Conserved strings in an Ising model with transverse fields on some sites on the complete bipartite graph of 3 + 3 sites

Each site has a spin ½ with Pauli matrices X, Y, Z, and a string is a product of these. Find the lowest eigenvalue E₀, and the next, of
  (a) H = −3Z₁Z₄ − 3Z₁Z₅ − 3Z₁Z₆ − 3Z₂Z₄ − 3Z₂Z₅ − 3Z₂Z₆ − 3Z₃Z₄ − 3Z₃Z₅ − 3Z₃Z₆ − X₁ − 3X₃
  (b) H = −Z₁Z₄ − Z₁Z₅ − Z₁Z₆ − Z₂Z₄ − Z₂Z₅ − Z₂Z₆ − Z₃Z₄ − Z₃Z₅ − Z₃Z₆ − 2X₅ − 2X₆

Lower bounds are rounded down. Percentages come from the rounded numbers as printed.

(a) A sum Σ aP of mutually anticommuting strings squares to Σ a², so it is at least −√(Σ a²). Splitting the terms into such groups,
  −X₁ − 3Z₁Z₄ ≥ −√(1 + 9) = −√10
  −3X₃ − 3Z₃Z₄ ≥ −√(9 + 9) = −3√2
  −3Z₂Z₄ − 3Z₁Z₅ − 3Z₂Z₅ − 3Z₃Z₅ − 3Z₁Z₆ − 3Z₂Z₆ − 3Z₃Z₆ ≥ −21 (term by term)
and E₀ ≥ −21 − 3√2 − √10 ≥ −28.4050.

The independent strings q₁ = Z₂Z₄, q₂ = Z₂Z₅ and q₃ = Z₂Z₆ commute with each other and with every term, so each can be set to ±1. Since Z₁Z₅ = q₁q₂·Z₁Z₄, Z₁Z₆ = q₁q₃·Z₁Z₄, Z₃Z₅ = q₁q₂·Z₃Z₄, Z₃Z₆ = q₁q₃·Z₃Z₄, Z₂Z₄ = q₁, Z₂Z₅ = q₂, Z₂Z₆ = q₃,
  H = −3q₁ − 3q₂ − 3q₃ + (−3 − 3q₁q₂ − 3q₁q₃)Z₁Z₄ − X₁ + (−3 − 3q₁q₂ − 3q₁q₃)Z₃Z₄ − 3X₃.
Here Z₁Z₄ and X₁ anticommute, and Z₃Z₄ and X₃ anticommute, while the two groups commute. In a sector both groups and their product are traceless, so each gives a square root with either sign.

Each row is a sector. Its lowest level is the constant, if any, minus the length of each vector of coefficients.
q₁ q₂ q₃ | constant | coefficients of Z₁Z₄, X₁ | coefficients of Z₃Z₄, X₃ | lowest level
+ + + | −9 | (−9, −1) | (−9, −3) | −9 − 3√10 − √82 ≈ −27.542
+ + − | −3 | (−3, −1) | (−3, −3) | −3 − 3√2 − √10 ≈ −10.405
+ − + | −3 | (−3, −1) | (−3, −3) | −3 − 3√2 − √10 ≈ −10.405
+ − − | 3 | (3, −1) | (3, −3) | 3 − 3√2 − √10 ≈ −4.405
− + + | −3 | (3, −1) | (3, −3) | −3 − 3√2 − √10 ≈ −10.405
− + − | 3 | (−3, −1) | (−3, −3) | 3 − 3√2 − √10 ≈ −4.405
− − + | 3 | (−3, −1) | (−3, −3) | 3 − 3√2 − √10 ≈ −4.405
− − − | 9 | (−9, −1) | (−9, −3) | 9 − 3√10 − √82 ≈ −9.542

Each choice of the q's and of the roots' signs holds two states. So E₀ = −9 − 3√10 − √82 ≈ −27.5422, with two states. The next level is −3 − 3√2 − √10, and the gap is 6 − 3√2 + 2√10 + √82 ≈ 17.1373. The first bound was 3.1% too low.

(b) Grouping the terms,
  −2X₅ − Z₁Z₅ ≥ −√(4 + 1) = −√5
  −2X₆ − Z₁Z₆ ≥ −√(4 + 1) = −√5
  −Z₁Z₄ − Z₂Z₄ − Z₃Z₄ − Z₂Z₅ − Z₃Z₅ − Z₂Z₆ − Z₃Z₆ ≥ −7 (term by term)
and E₀ ≥ −7 − 2√5 ≥ −11.4722.

The independent strings q₁ = Z₁Z₂, q₂ = Z₁Z₃ and q₃ = Z₁Z₄ commute with each other and with every term, so each can be set to ±1. Since Z₂Z₅ = q₁·Z₁Z₅, Z₃Z₅ = q₂·Z₁Z₅, Z₂Z₆ = q₁·Z₁Z₆, Z₃Z₆ = q₂·Z₁Z₆, Z₁Z₄ = q₃, Z₂Z₄ = q₁q₃, Z₃Z₄ = q₂q₃,
  H = −q₃ − q₁q₃ − q₂q₃ + (−1 − q₁ − q₂)Z₁Z₅ − 2X₅ + (−1 − q₁ − q₂)Z₁Z₆ − 2X₆.
Here Z₁Z₅ and X₅ anticommute, and Z₁Z₆ and X₆ anticommute, while the two groups commute. In a sector both groups and their product are traceless, so each gives a square root with either sign.

q₁ q₂ q₃ | constant | coefficients of Z₁Z₅, X₅ | coefficients of Z₁Z₆, X₆ | lowest level
+ + + | −3 | (−3, −2) | (−3, −2) | −3 − 2√13 ≈ −10.211
+ + − | 3 | (−3, −2) | (−3, −2) | 3 − 2√13 ≈ −4.211
+ − + | −1 | (−1, −2) | (−1, −2) | −1 − 2√5 ≈ −5.472
+ − − | 1 | (−1, −2) | (−1, −2) | 1 − 2√5 ≈ −3.472
− + + | −1 | (−1, −2) | (−1, −2) | −1 − 2√5 ≈ −5.472
− + − | 1 | (−1, −2) | (−1, −2) | 1 − 2√5 ≈ −3.472
− − + | 1 | (1, −2) | (1, −2) | 1 − 2√5 ≈ −3.472
− − − | −1 | (1, −2) | (1, −2) | −1 − 2√5 ≈ −5.472

Each choice of the q's and of the roots' signs holds two states. So E₀ = −3 − 2√13 ≈ −10.2111, with two states. The next level is −1 − 2√5, and the gap is 2 − 2√5 + 2√13 ≈ 4.7390. The first bound was 12% too low.